Delsarte–Yudin bounds for 54 particles on the sphere S² with the logarithmic repulsion −ln r

N = 54 classical particles lie on the unit sphere in ℝ³, and r is the chord between two. The energy E sums −ln r over all 1431 pairs, and E₀ is its minimum.

Bounds are rounded outwards (lower ones down, upper ones up). Gaps come from the printed bounds, and shares of the gap are rounded so that they add up.

With t = x·y = 1 − r²/2, a pair has f(t) = −½ ln(2 − 2t). The zonal polynomials of S² are P₁ = t, P₂ = (3t² − 1)/2, P₃ = (5t³ − 3t)/2, P₄ = (35t⁴ − 30t² + 3)/8, P₅ = (63t⁵ − 70t³ + 15t)/8, P₆ = (231t⁶ − 315t⁴ + 105t² − 5)/16, P₇ = (429t⁷ − 693t⁵ + 315t³ − 35t)/16, … By the addition theorem, each structure factor S_k = 1 + (1/27) Σ_pairs P_k(t) is a sum of squares. For h = Σ c_k P_k,
E = 1458 c₀ − 27 h(1) + Σ_pairs (f − h) + 27 Σ_(k≥1) c_k S_k,
so E₀ ≥ 1458 c₀ − 27 h(1) if h ≤ f and c₁, c₂, … ≥ 0.

Where should h touch f? The uniform moments are ⟨t^j⟩ = 0, 1/3, 0, 1/5, 0, 1/7, 0, 1/9, 0, … If S₁ to S_m vanished, a particle's 53 partners would have Σ t^j = 54⟨t^j⟩ − 1 = −1, 17, −1, 49/5, −1, 47/7, −1, 5, −1, … up to j = m. Rule m, the Gauss or Radau quadrature for these sums, puts w partners at each root t of a polynomial. As f's derivatives are nonnegative, its Hermite interpolant there is an h ≤ f. Each has c_k ≥ 0, and proves E₀ ≥ 27 Σ w f. The last column is the rule's own 1 + Σ w P_(m+1)(t), which no real configuration can make negative. The table skips some m, and its entries are calculated from the unrounded t and w.
m | polynomial | t (w) | f(t) | lower bound | S_(m+1)
1 | 53t + 1 | −0.019 (53) | −0.3559 | −510 | −25
2 | (t + 1)(13t − 4) | −1 (13.24), 4/13 (39.76) | −0.6931, −0.1627 | −422.4 | −28
3 | 25t² + t − 8 | −0.586 (26.45), 0.546 (26.55) | −0.5772, 0.04830 | −377.6 | −19
4 | (t + 1)(20t² − 7t − 4) | −1 (5.87), −0.305 (27.08), 0.655 (20.05) | −0.6931, −0.4798, 0.1859 | −360.1 | −20
6 | (t + 1)(245t³ − 85t² − 105t + 17) | −1 (3.29), −0.586 (17.31), 0.151 (20.46), 0.782 (11.94) | −0.6931, −0.5772, −0.2645, 0.4143 | −343.83 | −15
7 | 665t⁴ + 70t³ − 540t² − 30t + 51 | −0.865 (9.12), −0.359 (17.11), 0.303 (17.17), 0.816 (9.6) | −0.6582, −0.4999, −0.1664, 0.5005 | −340.42 | −12
9 | 609t⁵ + 105t⁴ − 630t³ − 70t² + 125t + 5 | −0.910 (6.14), −0.557 (12.41), −0.039 (14.79), 0.482 (12.62), 0.852 (7.04) | −0.6701, −0.5680, −0.3659, −0.01796, 0.6101 | −337.640 | −8.9
11 | 693t⁶ + 231t⁵ − 840t⁴ − 210t³ + 245t² + 35t − 10 | −0.938 (4.26), −0.688 (9), −0.295 (11.79), 0.154 (12.06), 0.568 (9.9), 0.866 (5.99) | −0.6774, −0.6082, −0.4760, −0.2629, 0.07256, 0.6581 | −336.945 | −3.7
12 | (t + 1)(429t⁶ + 33t⁵ − 495t⁴ − 30t³ + 135t² + 5t − 5) | −1 (0.92), −0.877 (5.46), −0.606 (8.98), −0.230 (11.07), 0.190 (11.26), 0.579 (9.43), 0.867 (5.88) | −0.6931, −0.6615, −0.5835, −0.4499, −0.2412, 0.08614, 0.6630 | −336.897 | 2.3
At m = 13, the rule has a root outside (−1, 1). Rule 12 has S₁₄ = 14, S₁₅ = −2.6, S₁₆ = −3.3, S₁₇ = 0.58, S₁₈ = 0.14.

For an explicit h of degree 6, round the nodes to −1, −0.6, −0.6, 0.2, 0.2, 0.8, 0.8 (doubled where h is tangent). Calculated unrounded and shown to 5 decimals, f's divided differences are
order 0: −0.69315, −0.58158, −0.58158, −0.235, −0.235, 0.45815, 0.45815
order 1: 0.27893, 0.3125, 0.43322, 0.625, 1.15525, 2.5
order 2: 0.08393, 0.1509, 0.23973, 0.88374, 2.24126
order 3: 0.05581, 0.11104, 0.46001, 2.26253
order 4: 0.04603, 0.24926, 1.28751
order 5: 0.11291, 0.74161
order 6: 0.34928
h = −0.69315 + 0.27893(t + 1) + 0.08393(t + 1)(t + 0.6) + 0.05581(t + 1)(t + 0.6)² + 0.04603(t + 1)(t + 0.6)²(t − 0.2) + 0.11291(t + 1)(t + 0.6)²(t − 0.2)² + 0.34928(t + 1)(t + 0.6)²(t − 0.2)²(t − 0.8)
= −0.34948 + 0.5211t + 0.25906t² − 0.0335t³ − 0.00222t⁴ + 0.46219t⁵ + 0.34928t⁶
= −0.21368 + 0.69908 P₁ + 0.33776 P₂ + 0.19202 P₃ + 0.10836 P₄ + 0.05869 P₅ + 0.02419 P₆.
Here f − h = (t + 1)(t + 0.6)²(t − 0.2)²(t − 0.8)² f⁽⁷⁾(ξ)/5040 ≥ 0, h(1) = 1.20642 and E₀ ≥ −344.2.

Rule 12 violates S₁₅ ≥ 0. Linear programs go further, with h ≤ f proved in interval arithmetic.
degree | k > 12 held at S_k ≈ 0 | nearest shells t (w) with w ≥ 0.01, uncertified | lower bound | next S_k ≤ −0.002 (k ≤ 34) | seconds
15 | 15 | 0.192 (11.19), 0.58 (9.41), 0.867 (5.87) | −336.895 | S₁₆ = −5.9 | 0.05
16 | 15, 16 | 0.204 (10.71), 0.582 (9.29), 0.867 (5.86) | −336.890 | S₁₇ = −5.6 | 0.06
17 | 15, 16, 17 | 0.23 (9.24), 0.585 (9.1), 0.868 (5.84) | −336.883 | S₁₈ = −6.2 | 0.06
18 | 15, 16, 17, 18 | 0.298 (5.56), 0.591 (8.72), 0.868 (5.81) | −336.876 | S₁₉ = −5.7 | 0.05
34 | 15, 16, 17, 18, 19, 20, 21, 22, 25, 26, 30, 32, 33, 34 | 0.511 (5.18), 0.628 (5), 0.869 (5.71) | −336.858 | – | 0.1

The best of 1000 numerical descents has, numerically, the point group C2, 27 kinds of site and the Delaunay coordinations 5 (×12), 6 (×42), with t from −1 to 0.891. Its verified energy gives −336.858 ≤ E₀ ≤ −336.745. Random positions average −276.39, so the correlation energy (the amount that the upper bound saves) is 60.36. Relative to the correlation energy, the gap is 287% at degree 1, 142% at 2, 68% at 3, 39% at 4, 12% at 6, 6.1% at 7, 1.5% at 9, 0.33% at 11, 0.25% at 12, 0.25% at 15, 0.24% at 16, 0.23% at 17, 0.22% at 18 and 0.19% at 34.

Of the remaining gap of 0.113, Σ (f − h) supplies 40.2% (all shares are uncertified, and from unrounded values). Here the trial's pairs are assigned to the relaxed optimum's nearest shell in t, for the first 7 of 14:
r | partners, relaxed | partners, trial | share of gap
0.512 | 5.71 | 5.78 | 36.8%
0.863 | 5.00 | 5.11 | 2.7%
0.989 | 5.18 | 5.33 | 0.4%
1.260 | 8.16 | 7.78 | 0.3%
1.398 | 4.29 | 4.44 | under 0.1%
1.553 | 2.42 | 3.37 | under 0.1%
1.600 | 6.43 | 5.44 | under 0.1%
The S_k supply 59.8%, with 25.2% from those that the next table leaves out. Forbidding P_k at degree 34 adds the last column to the relative gap. A 0 means zero within the solvers' tolerance.
k | c_k | relaxed S_k | trial S_k | share of gap | loss
1 | 0.723 | 0 | 0 | 0% | 862%
2 | 0.372 | 0 | 7.3×10⁻⁶ | 0.1% | 244%
9 | 0.0143 | 0 | 0.029 | 9.9% | 2.4%
10 | 0.00698 | 0 | 0.032 | 5.5% | 1.1%
11 | 0.00277 | 0 | 0.093 | 6.2% | 0.42%
12 | 0.000711 | 0 | 0.57 | 9.8% | 0.034%
13 | 0 | 5.8 | 6.1 | 0% | 0
14 | 0 | 5.9 | 3.4 | 0% | 0
15 | 0.000255 | 0 | 0.50 | 3.1% | 0.027%

No slack term can exceed the gap, so a ground state has every r ≥ 0.26 (by interval bounds on the last f − h; the trial's least is 0.466) and S₁ ≤ 0.113/(27c₁) ≤ 0.0058, or |Σx| ≤ 0.56.